Temple and Lehmann bounds for a harmonic trap with a Gaussian dimple in the p wave

In the continuum in three dimensions, H = −½∇² + V(r) (ħ = 1, unit mass), with V(r) = r²/2 − 20e^(−8r²). Bound the lowest level E with ℓ = 1, using N-term polynomials in r times r² e^(−1.75r) or in r² times r² e^(−0.5r²) as reduced radial functions. Errors are relative to the kinetic energy.

Bounds are rounded outwards (lower ones down, upper ones up), and Temple's parameter ρ is rounded down. Errors and the gap come from the printed numbers.

Temple's bound, E ≥ ⟨H⟩ − σ²/(ρ − ⟨H⟩) with σ² = ⟨H²⟩ − ⟨H⟩², follows from (H − E)(H − ρ) ≥ 0. It needs a ρ above ⟨H⟩ and no higher than the rest of this sector's spectrum. Interval arithmetic shows V + 1/r² ≥ 1773.169 + 0.00000672/sinh²(0.016r) − 1772.743936 sech²(0.016r). That Pöschl–Teller potential, a constant plus ½[α²s(s − 1)/sinh²(αr) − α²b(b + 1) sech²(αr)] with α = 0.016, s = 1.05 and b = 3721, adds ½[−α²(b − s − 2n)²] to that constant for n nodes. It therefore has its second level at 1773.169 + ½[−(0.016·3717.95)²] ≈ 3.806, so take ρ = 3.8. For reference, node counting gives 2.36114 < E < 2.36115, with a kinetic energy near 1.51. The tables give the N-term Ritz upper bound, that state's variance and Temple bound, and Lehmann's lower bound. Brackets give errors from the middle of the node count's interval.

For u = r² e^(−1.75r), Hu/u = 3.5/r − 1.53125 + 0.5r² − 20e^(−8r²). ⟨1/r⟩ = 7/8 = 0.875, ⟨r²⟩ = 120/49 ≈ 2.448980 and ⟨e^(−8r²)⟩ ≈ 0.01477834, so ⟨H⟩ ≈ 2.460173. The square is 12.25/r² − 10.71875/r + 2.3447265625 + 3.5r − 1.53125r² + 0.25r⁴ − 140e^(−8r²)/r + 61.25e^(−8r²) − 20r²e^(−8r²) + 400e^(−16r²), so ⟨H²⟩ ≈ 12.505208 − 9.378906 + 2.344727 + 5.000000 − 3.750000 + 2.798834 − 5.444898 + 0.905174 − 0.063970 + 1.660108 ≈ 6.57628 and σ² ≈ 0.52383. Temple subtracts 0.52383/1.3398 ≈ 0.3910.
With u normalized and ru added, the matrices of 1, H and H² are S ≈ [[1, 1.42857], [1.42857, 2.44898]], H ≈ [[2.46017, 3.63167], [3.63167, 7.2837]] and G ≈ [[6.57628, 10.4231], [10.4231, 26.6002]]. From the unrounded entries, Ritz's equation is λ² − 7.18438λ + 11.5887 ≈ 0. Lehmann's bound, the best Temple bound in the span, is the root below ρ of det(G − ρH − λ(H − ρS)), here λ² − 9.79741λ + 16.2151 ≈ 0.
N | Ritz | its σ² | its Temple bound | Lehmann
1 | 2.461 (6.6%) | 0.524 | 2.06 (20%) | 2.06 (20%)
2 | 2.446 (5.6%) | 0.458 | 2.10 (17%) | 2.10 (17%)
3 | 2.393 (2.1%) | 0.347 | 2.14 (15%) | 2.18 (12%)
4 | 2.390 (1.9%) | 0.357 | 2.13 (15%) | 2.18 (12%)
6 | 2.3656 (0.30%) | 0.198 | 2.22 (9.3%) | 2.278 (5.5%)
8 | 2.3636 (0.16%) | 0.215 | 2.21 (10%) | 2.302 (3.9%)
At N = 8 (2.2 s), the Ritz state's innermost 1% of probability carries 88% of σ², and its outermost 1% carries 4%. The node count's ρ = 4.22 would take Lehmann's bound to 2.346 (1.0%).

For u = r² e^(−0.5r²), Hu/u = 2.5 − 20e^(−8r²). ⟨e^(−8r²)⟩ = 1/243 ≈ 0.004115226, so ⟨H⟩ ≈ 2.4176955. The square is 6.25 − 100e^(−8r²) + 400e^(−16r²), so ⟨H²⟩ ≈ 6.2500000 − 0.4115226 + 0.3356894 ≈ 6.1741668 and σ² ≈ 0.328915. Temple subtracts 0.328915/1.38230 ≈ 0.2379.
Adding r²u gives S ≈ [[1, 2.5], [2.5, 8.75]], H ≈ [[2.4177, 6.22714], [6.22714, 26.8661]] and G ≈ [[6.17417, 15.9259], [15.9259, 89.8463]]. From the unrounded entries, Ritz's equation is λ² − 6.75410λ + 10.4707 ≈ 0. Lehmann's is λ² − 7.67542λ + 12.1720 ≈ 0.
N | Ritz | its σ² | its Temple bound | Lehmann
1 | 2.418 (3.8%) | 0.329 | 2.17 (13%) | 2.17 (13%)
2 | 2.411 (3.3%) | 0.373 | 2.14 (15%) | 2.23 (8.7%)
3 | 2.406 (3.0%) | 0.403 | 2.11 (17%) | 2.24 (8.0%)
4 | 2.401 (2.6%) | 0.422 | 2.09 (18%) | 2.24 (8.0%)
6 | 2.392 (2.0%) | 0.434 | 2.08 (19%) | 2.24 (8.0%)
8 | 2.385 (1.6%) | 0.418 | 2.08 (19%) | 2.24 (8.0%)
At N = 8 (70 ms), the Ritz state's innermost 1% of probability carries 70% of σ², and its outermost 1% carries 4%.

With ρ = 3.8, the tables give at best 2.302 ≤ E ≤ 2.3636, a gap of 4.1%.